Freezing one spin at a time: a lower bound for a 12-site piece of the triangular lattice in the Hubbard model

The sites, with one orbital each, lie on a triangular grid:

 1   2
   3   4   5   6   7
         8   9  10
              11  12

The 20 nearest-neighbour bonds are 1–2–…–7, 8–9–10–11–12, 1–3, 2–4, 4–8, 5–8, 5–9, 6–9, 6–10, 7–10, 9–11 and 10–12. The Hamiltonian is H = −t Σ hᵢⱼ + U Σ nᵢ↑nᵢ↓, where hᵢⱼ = Σσ (c†ᵢσ cⱼσ + h.c.) hops along a bond. Here t = −1 and U = 4, so energies are in units of |t|.

We bound E₀, the lowest energy of this finite lattice model with 12 electrons, from below using only 12×12 matrices.

Bounds are rounded outwards (lower ones down, upper ones up), unless marked “about”. Gaps and percentages come from the printed numbers.

The one-electron levels are −2.195, −1.862, −1.642, −1.264, −1, −0.710, −0.617, 0.060, 1.004, 1.753, 2.736 and 3.737, so 12 free electrons close a shell below a gap of 0.093. Minimizing the one-body part and the interaction separately gives about −17.35. From above, the best determinant found, which breaks spin symmetry with |n↑ − n↓| up to 0.81, gives −6.903 and a Lanczos vector of spin 1 over 853,776 determinants gives E₀ ≤ −8.266, a correlation energy of 1.363.

Every multiplet has a state with six electrons of each spin. Write H = H↑ + H↓, where H↑ has the up spins' one-body terms and half of the interaction. The down electrons don't move in H↑ (a Falicov–Kimball model), so its minimum is found by freezing them on six sites, raising those by 2, and filling the lowest six levels. H↓ has the same minimum. There are 924 patterns, in 672 symmetry classes, and all were bounded in interval arithmetic in 0.03 s. These are the lowest eight and the highest two. A bond is cut if just one of its ends holds a frozen electron.

frozen on | equivalent patterns | bonds cut | moving electrons there | energy ≥
{1, 4, 5, 7, 9, 12} | 1 | 15 | 1.22 | −5.1250
{1, 4, 6, 7, 8, 11} | 1 | 14 | 1.25 | −5.1057
{1, 4, 7, 8, 9, 12} | 1 | 14 | 1.23 | −5.1044
{1, 4, 7, 9, 11, 12} | 1 | 14 | 1.25 | −5.0618
{1, 4, 5, 7, 11, 12} | 1 | 13 | 1.27 | −5.0472
{1, 4, 6, 7, 8, 12} | 1 | 13 | 1.29 | −5.0417
{1, 4, 6, 7, 9, 12} | 1 | 15 | 1.23 | −5.0052
{1, 4, 6, 8, 11, 12} | 1 | 14 | 1.20 | −4.9781
{2, 3, 4, 5, 8, 9} | 1 | 6 | 1.61 | −3.8435
{1, 2, 3, 5, 8, 9} | 1 | 8 | 1.50 | −3.7950

With {1, 4, 5, 7, 9, 12} frozen, the filled levels are −1.561, −1.185, −1, −0.721, −0.584 and −0.075, and the next is 1.020. No pattern cuts more than its 15 bonds. Before rounding, the filled levels add up to the table's first energy, so E₀ ≥ 2×(−5.1250) = −10.2500. That closes 78% of the distance from −17.35 to the upper bound and leaves 146% of the correlation energy.

Nothing yet makes the frozen and the moving electrons share one density, as the two spins do at Sᶻ = 0 in any multiplet. Adding Σ wᵢ(nᵢ↑ − nᵢ↓) to H↑ and subtracting it from H↓ leaves H unchanged, and keeps the halves mirror images. A moving electron now pays wᵢ and a frozen one −wᵢ. The table gives mean densities per spin and site for the pattern above, each rounded on its own, and tuned values of w, with w₁ = 0.

equivalent sites | frozen | moving | trial state | w
1 | 1 | 0.19 | 0.52 | 0
2, 3 | 0 | 0.79 | 0.47 | 0.07
4 | 1 | 0.25 | 0.50 | −0.08
5 | 1 | 0.17 | 0.50 | 0.02
6 | 0 | 0.79 | 0.52 | 0.04
7 | 1 | 0.20 | 0.49 | −0.08
8 | 0 | 0.87 | 0.49 | 0
9 | 1 | 0.25 | 0.50 | 0
10 | 0 | 0.75 | 0.54 | 0.11
11 | 0 | 0.78 | 0.51 | −0.03
12 | 1 | 0.16 | 0.49 | −0.02

lowest patterns now | bonds cut | filled levels' sum ≥ | Σw over the pattern | energy ≥
{2, 3, 5, 7, 9, 12} | 15 | −4.7437 | 0.06 | −4.8037
{2, 3, 5, 6, 9, 12} | 13 | −4.6231 | 0.18 | −4.8031
{1, 4, 5, 7, 9, 12} | 15 | −4.9613 | −0.16 | −4.8013
{2, 5, 7, 8, 9, 12} | 13 | −4.8111 | −0.01 | −4.8011
{1, 4, 6, 9, 10, 12} | 14 | −4.7484 | 0.05 | −4.7984
{1, 2, 5, 7, 9, 12} | 14 | −4.8065 | −0.01 | −4.7965

So E₀ ≥ 2×(−4.8037) = −9.6074, and the gap shrinks by 32%, to 98% of the correlation energy. For other U and electron numbers N the same steps give:

U | N | a lowest pattern at w = 0 | bonds cut | E₀ ≥ | with tuned w | E₀ ≤ (determinant)
−4 | 12 | {2, 3, 6, 8, 10, 11} | 15 | −34.250 | −33.694 | −31.615
0.5 | 12 | {1, 4, 6, 7, 8, 9} | 12 | −16.155 | −15.921 | −15.782
2 | 12 | {1, 4, 5, 7, 9, 12} | 15 | −13.175 | −12.592 | −11.427
8 | 12 | {1, 4, 5, 7, 9, 12} | 15 | −6.700 | −6.312 | −3.680
16 | 12 | {1, 4, 5, 7, 9, 12} | 15 | −3.711 | −3.568 | −1.866
4 | 6 | {1, 2, 11} | 6 | −10.808 | −9.984 | −8.851
4 | 8 | {1, 2, 3, 12} | 4 | −12.537 | −11.586 | −9.920
4 | 10 | {1, 7, 8, 11, 12} | 10 | −12.612 | −11.684 | −9.188
4 | 14 | {1, 4, 5, 7, 9, 10, 12} | 14 | −5.492 | −5.094 | −2.767
4 | 16 | {2, 3, 5, 6, 7, 9, 10, 11} | 9 | 0.727 | 1.105 | 2.803
4 | 18 | {1, 2, 3, 4, 5, 8, 9, 10, 11} | 6 | 8.735 | 9.588 | 10.708